Two-electron density-matrix bounds for doublet BeP, (5e, 7o)

The bond length is set to 1.91 Å. H is the Coulomb Hamiltonian of 5 electrons in the 7 natural orbitals of a ²A₂ CASSCF/cc-pVDZ solution, with 7 inner orbitals (5 a₁, 1 b₁, 1 b₂) kept full. This finite model is defined by its integrals in double precision, and its lower bounds say nothing about the continuum.

Orbitals (C2v labels; main atomic weights; outer means beyond the valence shells):
1 (a₁): σ on P; P 3p 56%, P 3s 37%
2 (a₁): σ on Be; Be 2s 65%, Be 2p 29%
3 (b₁), 4 (b₂): P 3pπ
5 (a₁): outer P dσ
6 (b₁), 7 (b₂): partly outer P dπ

The determinant Φ with occupations |2120000⟩ and unpaired spins up lies at −355.2379 hartree. E is H's lowest doublet eigenvalue, in millihartree (mEh) from there, and −E will be called the correlation energy. How closely does each positivity condition bound E, and what does it forbid?

Energy bounds are rounded outwards (lower ones down, upper ones up). The gaps and percentages that follow come from the printed numbers.

⟨H⟩ is linear in the one- and two-electron density matrices (the moments), so its minimum under conditions that every state obeys is a lower bound, here certified in interval arithmetic. The minimizing moments are called the optimum. With annihilators a, occupations n = a†a and their total N, ⟨B†B⟩ ≥ 0 for any linear combination B of monomials aa (D), a†a† (Q) or a†a (G). For aaa (T1) or a†aa (T2), the three-electron terms cancel in ⟨B†B + BB†⟩ ≥ 0. With S_z = S = 1/2, the sum rules are ⟨X(N↑ − 3)⟩ = ⟨X(N↓ − 2)⟩ = ⟨XS₊⟩ = 0 for X = 1 or a†a. They fix 3 ↑↑, 6 ↑↓ and 1 ↓↓ electron pairs, and 6, 20 and 10 hole pairs. The 503 distinct moments fill blocks of these sizes.
operators | A₁ | A₂ | B₁ | B₂
D, Q, ΔS_z = 0 | 17 | 8 | 12 | 12
D, Q, ΔS_z = ±1 | 5 | 4 | 6 | 6
G, ΔS_z = 0 | 34 | 16 | 24 | 24
G, ΔS_z = ±1 | 17 | 8 | 12 | 12
T1, ΔS_z = ±1/2 | 39 | 36 | 36 | 36
T1, ΔS_z = ±3/2 | 7 | 12 | 8 | 8
T2, ΔS_z = ±1/2 | 138 | 108 | 122 | 122
T2, ΔS_z = ±3/2 | 39 | 36 | 36 | 36

Full CI (116 ²A₂ functions) gives a state Ψ with the leading weights |2111000⟩ 0.972, |0111200⟩ 0.0040, |1111100⟩ 0.0040, |0111020⟩ 0.0031, |0111002⟩ 0.0031, |0121010⟩ 0.0030 and occupations 1.957, 1.000, 0.999, 0.999, 0.018, 0.013, 0.013. By symmetry Φ has no weight in it, so the correlation energy here includes a change of configuration. Ψ proves E ≤ −91.473 and is numerically exact, so a lower bound's gap to that is its own slack.

In the ladder, Pauli caps each spin orbital at one electron. An eigenvalue is the least value of a condition's mean square over B with coefficients of norm 1, and the last column has those below −10⁻⁵ of the next two conditions, at each optimum.
conditions | E ≥ | gap | gap over −E | seconds | eigenvalues
D | −685 | 593.527 | 649% | 0.3 | Q −1.5, G −3.8
D+Pauli | −514 | 422.527 | 462% | 0.3 | Q −0.96, G −2.2
DQ | −236.6 | 145.127 | 159% | 0.3 | G −0.53, T1 −0.26
DG | −101.63 | 10.157 | 11% | 0.5 | Q −0.071, T1 −0.074
DQG | −98.35 | 6.877 | 7.5% | 0.5 | T1 −0.0098, T2 −0.019
DQG+T1 | −95.56 | 4.087 | 4.5% | 0.8 | T2 −0.0061
DQG+T2 | −91.681 | 0.208 | 0.23% | 4.3 | T1 −0.00006
DQG+T1+T2 | −91.679 | 0.206 | 0.23% | 4.3 | –

D alone lets orbital 2 [σ on Be] hold 2.49 electrons, and Pauli closes 29% of the D gap.

The D+Pauli optimum violates Q, for example on orbital 2 [σ on Be]. For B = a†₂↑a†₂↓, B†B = (1−n₂↑)(1−n₂↓) = 1 − n₂↑ − n₂↓ + n₂↑n₂↓ has the rounded mean 0.000 in Ψ, but −0.844 in that optimum. In all, Q closes 66% of the D+Pauli gap. Imposing this inequality alone gives E ≥ −433, or 29% of the gain from Q.

The DQ optimum violates G, for example on orbitals 2 [σ on Be], 3 [P 3pπ] and 6 [partly outer P dπ]. Take B₁ = a†₂↑a₃↓ and B₂ = a†₂↑a₆↓.
rounded mean of | Ψ | DQ
B₁†B₁ = (1−n₂↑)n₃↓ = n₃↓ − n₂↑n₃↓ | 0.003 | 0.000
B₂†B₂ = (1−n₂↑)n₆↓ = n₆↓ − n₂↑n₆↓ | 0.002 | −0.008
B₁†B₂ = (1 − n₂↑)a†₃↓a₆↓ | −0.002 | 0.062
The last column's −0.008 for B₂ is already impossible, and the cross term makes it worse. For B = B₁ − B₂, ⟨B†B⟩ = 0.000 − 0.008 − 2×0.062 = −0.132, against 0.009 in Ψ. In all, G closes 95% of the DQ gap. Imposing this 2×2 block alone gives E ≥ −236.4, or 0.1% of the gain from G. All of G on these 3 orbitals gives E ≥ −231.3, or 3.8% of that gain.

The DG optimum violates Q, for example on orbitals 1 [σ on P] and 3 [P 3pπ]. Take B₁ = a†₁↑a†₁↓ and B₂ = a†₃↑a†₃↓.
rounded mean of | Ψ | DG
B₁†B₁ = (1−n₁↑)(1−n₁↓) = 1 − n₁↑ − n₁↓ + n₁↑n₁↓ | 0.016 | 0.025
B₂†B₂ = (1−n₃↑)(1−n₃↓) = 1 − n₃↑ − n₃↓ + n₃↑n₃↓ | 0.004 | −0.001
B₁†B₂ = a₁↓a₁↑a†₃↑a†₃↓ = a†₃↑a†₃↓a₁↓a₁↑ | 0.000 | −0.046
The last column's −0.001 for B₂ is already impossible, and the cross term makes it worse. For B = B₁ + B₂, ⟨B†B⟩ = 0.025 − 0.001 − 2×0.046 = −0.068, against 0.020 in Ψ. In all, Q closes 32% of the DG gap. Imposing this 2×2 block alone gives E ≥ −100.98, or 20% of the gain from Q. All of Q on these 2 orbitals gives E ≥ −100.98, or 20% of that gain.

The DQG optimum violates T1, for example on orbitals 1 [σ on P], 3 [P 3pπ] and 6 [partly outer P dπ]. Take B₁ = a₆↑a₃↓a₁↑ and B₂ = a₆↑a₃↑a₁↓ (braces are anticommutators).
rounded mean of | Ψ | DQG
{B₁†, B₁} = n₁↑n₃↓n₆↑ + (1−n₁↑)(1−n₃↓)(1−n₆↑) = 1 − n₁↑ − n₃↓ − n₆↑ + n₁↑n₃↓ + n₁↑n₆↑ + n₃↓n₆↑ | 0.0117 | 0.0085
{B₂†, B₂} = n₁↓n₃↑n₆↑ + (1−n₁↓)(1−n₃↑)(1−n₆↑) | 0.0036 | −0.0001
{B₁†, B₂} = [n₆↑ + (1−n₆↑)]a†₁↑a†₃↓a₃↑a₁↓ = a†₁↑a†₃↓a₃↑a₁↓ | −0.0009 | 0.0068
The last column's −0.0001 for B₂ is already impossible, and the cross term makes it worse. For B = B₁ − B₂, ⟨B†B + BB†⟩ = 0.0085 − 0.0001 − 2×0.0068 = −0.0052, against 0.0171 in Ψ. In all, T1 closes 41% of the DQG gap. Imposing this 2×2 block alone gives E ≥ −98.30, or 1.8% of the gain from T1. All of T1 on these 3 orbitals gives E ≥ −98.25, or 3.6% of that gain.

The DQG optimum violates T2, for example on orbitals 1 [σ on P] and 2 [σ on Be]. Take B₁ = n₁↑a₂↓, B₂ = n₁↓a₂↓ and B₃ = a†₁↑a₂↑a₁↓.
rounded mean of | Ψ | DQG
{B₁†, B₁} = n₁↑n₂↓ + n₁↑(1−n₂↓) = n₁↑ | 0.979 | 0.972
{B₂†, B₂} = n₁↓n₂↓ + n₁↓(1−n₂↓) | 0.979 | 0.971
{B₃†, B₃} = (1−n₁↑)n₁↓n₂↑ + n₁↑(1−n₁↓)(1−n₂↑) | 0.005 | 0.012
{B₁†, B₂} = n₁↑n₁↓n₂↓ + n₁↑n₁↓(1−n₂↓) = n₁↑n₁↓ | 0.974 | 0.969
{B₁†, B₃} = −a†₁↑a†₂↓a₁↑a†₁↑a₂↑a₁↓ = −a†₁↑a†₂↓a₂↑a₁↓ | 0.000 | 0.014
{B₂†, B₃} = −a†₁↑a₂↑a₁↓a†₁↓a†₂↓a₁↓ = a†₁↑a†₂↓a₂↑a₁↓ | 0.000 | −0.014
For B = B₁ − B₂ − B₃, the last column gives ⟨B†B + BB†⟩ = 0.972 + 0.971 + 0.012 − 2×0.969 − 2×0.014 − 2×0.014 = −0.039, against 0.015 in Ψ. In all, T2 closes 97% of the DQG gap. Imposing this 3×3 block alone gives E ≥ −97.99, or 5.4% of the gain from T2. All of T2 on these 2 orbitals gives E ≥ −97.69, or 9.9% of that gain.

The DQG+T1 optimum violates T2, for example on orbitals 3, 4 [P 3pπ] and 6, 7 [partly outer P dπ]. Take B₁ = a†₇↓a₄↑a₃↑ and B₂ = a†₇↓a₇↑a₆↑.
rounded mean of | Ψ | DQG+T1
{B₁†, B₁} = n₃↑n₄↑(1−n₇↓) + (1−n₃↑)(1−n₄↑)n₇↓ = n₇↓ + n₃↑n₄↑ − n₃↑n₇↓ − n₄↑n₇↓ | 0.6600 | 0.6566
{B₂†, B₂} = n₆↑n₇↑(1−n₇↓) + (1−n₆↑)(1−n₇↑)n₇↓ | 0.0018 | 0.0005
{B₁†, B₂} = [(1−n₇↓) + n₇↓]a†₃↑a†₄↑a₇↑a₆↑ = a†₃↑a†₄↑a₇↑a₆↑ | −0.0232 | −0.0413
In the last column the cross term's size exceeds the Cauchy–Schwarz limit √(0.6566×0.0005) = 0.0181. For B = B₁ + 11B₂, ⟨B†B + BB†⟩ = 0.6566 + 121×0.0005 − 22×0.0413 = −0.1915, against 0.3674 in Ψ. In all, T2 closes 95% of the DQG+T1 gap. Imposing this 2×2 block alone gives E ≥ −95.48, or 2.1% of the gain from T2. All of T2 on these 4 orbitals gives E ≥ −95.08, or 12% of that gain.

The optima's moments, here and above, are uncertified. In this selection, n with no arrow counts both spins, and S is an orbital's spin.
rounded mean of | Ψ | DQG+T1+T2 | DQG+T1 | DQG | DQ
n₁ | 1.957 | 1.956 | 1.950 | 1.944 | 1.560
n₂ | 1.000 | 1.000 | 0.994 | 0.986 | 0.993
n₃, n₄ | 0.999 | 0.999 | 1.002 | 1.006 | 1.084
n₅ | 0.018 | 0.018 | 0.021 | 0.021 | 0.088
n₆, n₇ | 0.013 | 0.014 | 0.016 | 0.019 | 0.095
a†₅↑a†₅↓a₁↓a₁↑ | −0.063 | −0.063 | −0.072 | −0.073 | −0.131
a†₆↑a†₆↓a₁↓a₁↑ | −0.055 | −0.055 | −0.063 | −0.067 | −0.089
S₂·S₃ | −0.495 | −0.495 | −0.488 | −0.489 | −0.427
S₃·S₄ | 0.247 | 0.247 | 0.239 | 0.241 | 0.186

So −91.679 ≤ E ≤ −91.473.